A ground-state bootstrap for the XY Kondo necklace

Each cell n ∈ ℤ has two spins ½, with Pauli matrices (Xₙ, Yₙ, Zₙ) and (X′ₙ, Y′ₙ, Z′ₙ), and

H = Σₙ [XₙXₙ₊₁ + YₙYₙ₊₁ − XₙX′ₙ − YₙY′ₙ − ZₙZ′ₙ].

Without a trial state, bound ⟨ZₙZₙ₊₁⟩ and the energy per cell, e, in every translation-invariant ground state.

Bounds are rounded outwards (lower ones down, upper ones up). Widths and percentages come from the printed bounds.

A ground state is stationary and no local operator A can lower its energy, so ⟨[H, A]⟩ = 0 and ⟨A†[H, A]⟩ ≥ 0. For example,

[H, Xₙ] = 2i(−YₙZ′ₙ + ZₙY′ₙ − Yₙ₋₁Zₙ − ZₙYₙ₊₁),
[H, Zₙ] = 2i(−XₙY′ₙ + YₙX′ₙ − Xₙ₋₁Yₙ + Yₙ₋₁Xₙ + XₙYₙ₊₁ − YₙXₙ₊₁),
[H, X′ₙ] = 2i(YₙZ′ₙ − ZₙY′ₙ),
[H, Z′ₙ] = 2i(XₙY′ₙ − YₙX′ₙ).

A semidefinite program over locally translation-invariant density matrices on five spins (ordered 1, 1′, 2, …) gives only ⟨ZₙZₙ₊₁⟩ ≥ −1. Each line adds one equation, or the real part of one inequality, rescaled and with its strings translated to the origin. It was picked for its gain and brevity, from up to 12 violated ones tried at that step. Its value at the previous optimum and the program's new bound follow.
- A = Z′₁ − iX₁Y′₁: ⟨X₁X′₁ + Y₁Y′₁ + Z₁Z′₁ − Y₁Y₂⟩ ≥ 1 (was 0.00), and still ⟨ZₙZₙ₊₁⟩ ≥ −1.
- A = X₁Z′₁Y₂: ⟨Z₁Z′₁ − Y′₁Y₂ − Z′₁Z₂ + Y₁Y₂ − X₁Z′₁X₂Z′₂ + X₁Z′₁Z₂X′₂ − X₁Z′₁Z₂X₃ + Y₁Z₂Z′₂Y₃⟩ = 0 (was 2.00), and now ⟨ZₙZₙ₊₁⟩ ≥ −0.884.
- A = 2Z′₁ − iX₁Y′₁ + iY₁X′₁: ⟨4X₁X′₁ + 4Y₁Y′₁ + 4Z₁Z′₁ − X₁X₂ − Y₁Y₂⟩ ≥ 4 (was 3.20), and now ⟨ZₙZₙ₊₁⟩ ≥ −0.796.
- A = Z₁Y′₁X₂: ⟨Y₁Y′₁ − X′₁X₂ + X₁X₂ + Z₁Y′₁Y₂Z′₂ − Z₁Y′₁Z₂Y′₂ + Z₁Y′₁Z₂Y₃ + X₁Y₂Y′₂X₃ − Y₁X₂Y′₂X₃⟩ = 0 (was −1.29), and now ⟨ZₙZₙ₊₁⟩ ≥ −0.777.

Starting afresh from e ≤ 3.300:
- A = Y′₁ + iX₁Z′₁ − iZ₁X′₁: ⟨5X₁X′₁ + 4Y₁Y′₁ + 5Z₁Z′₁ + 2Y′₁Y₂ − 2X₁X₂ − 4Y₁Y₂ + 2Y₁Y′₂⟩ ≥ 4 (was −15.51), and now e ≤ 0.141.
- A = 2X₁ + 2iY₁Z′₁ + iZ₁Y′₁: ⟨4X₁X′₁ + 5Y₁Y′₁ + 5Z₁Z′₁ − 4X′₁X₂ − 4Y′₁Y₂ − 10X₁X₂ − 10Y₁Y₂ − 4X₁X′₂ − 4Y₁Y′₂⟩ ≥ 4 (was −11.73), and now e ≤ −0.256.
- A = 2X′₁ − iY₁Z′₁ + iZ₁Y′₁: ⟨4X₁X′₁ + 4Y₁Y′₁ + 4Z₁Z′₁ + X′₁X₂ − 2X₁X₂ − Y₁Y₂ + X₁X′₂⟩ ≥ 4 (was −1.95), and now e ≤ −0.859.
The short conditions tried left ⟨ZₙZₙ₊₁⟩ ≤ 1 almost or wholly unchanged.

The state may be averaged over complex conjugation and over the Pauli strings that commute with H, which settles many equations. With the remaining ones that fit the window (for single strings A within it), and the inequalities of all A on k adjacent spins, the bounds are as follows. Widths are those of e, relative to the estimate |e| ≈ 2.16708 from the trial state below.

spins | k | equations | ⟨ZₙZₙ₊₁⟩ | e | width / |e| | time
3 | 1 | 0 | −1 to 1 | −2.604 to 0.001 | 120% | 0.07 s
4 | 1 | 0 | −1 to 1 | −2.604 to 0.001 | 120% | 0.08 s
5 | 3 | 12 | −0.622 to 0.009 | −2.255 to −1.296 | 44% | 0.5 s
6 | 3 | 36 | −0.564 to 0.003 | −2.255 to −1.312 | 44% | 3 s

A matrix-product state of bond dimension 32 has ⟨ZₙZₙ₊₁⟩ = −0.2708 and proves e ≤ −2.16708. On six spins:

conditions | ⟨ZₙZₙ₊₁⟩
equations only | −1 to 1
equations, k = 1 | −1 to 1
equations, k = 2 | −0.612 to 1
equations, k = 3 | −0.564 to 0.003
e ≤ −2.16708 only | −0.471 to −0.167
equations, k = 3, e ≤ −2.16708 | −0.405 to −0.198

The interval from commutators, of width 0.567, is 1.9 times wider than the one from the trial energy, of width 0.304. On six spins positivity alone gives e ≥ −2.255, and commutators add nothing to these digits. Without a trial state, the best bounds are −0.564 ≤ ⟨ZₙZₙ₊₁⟩ ≤ 0.003 and −2.255 ≤ e ≤ −1.312. They come from the first table's row for six spins. The programs' certificates are not printed.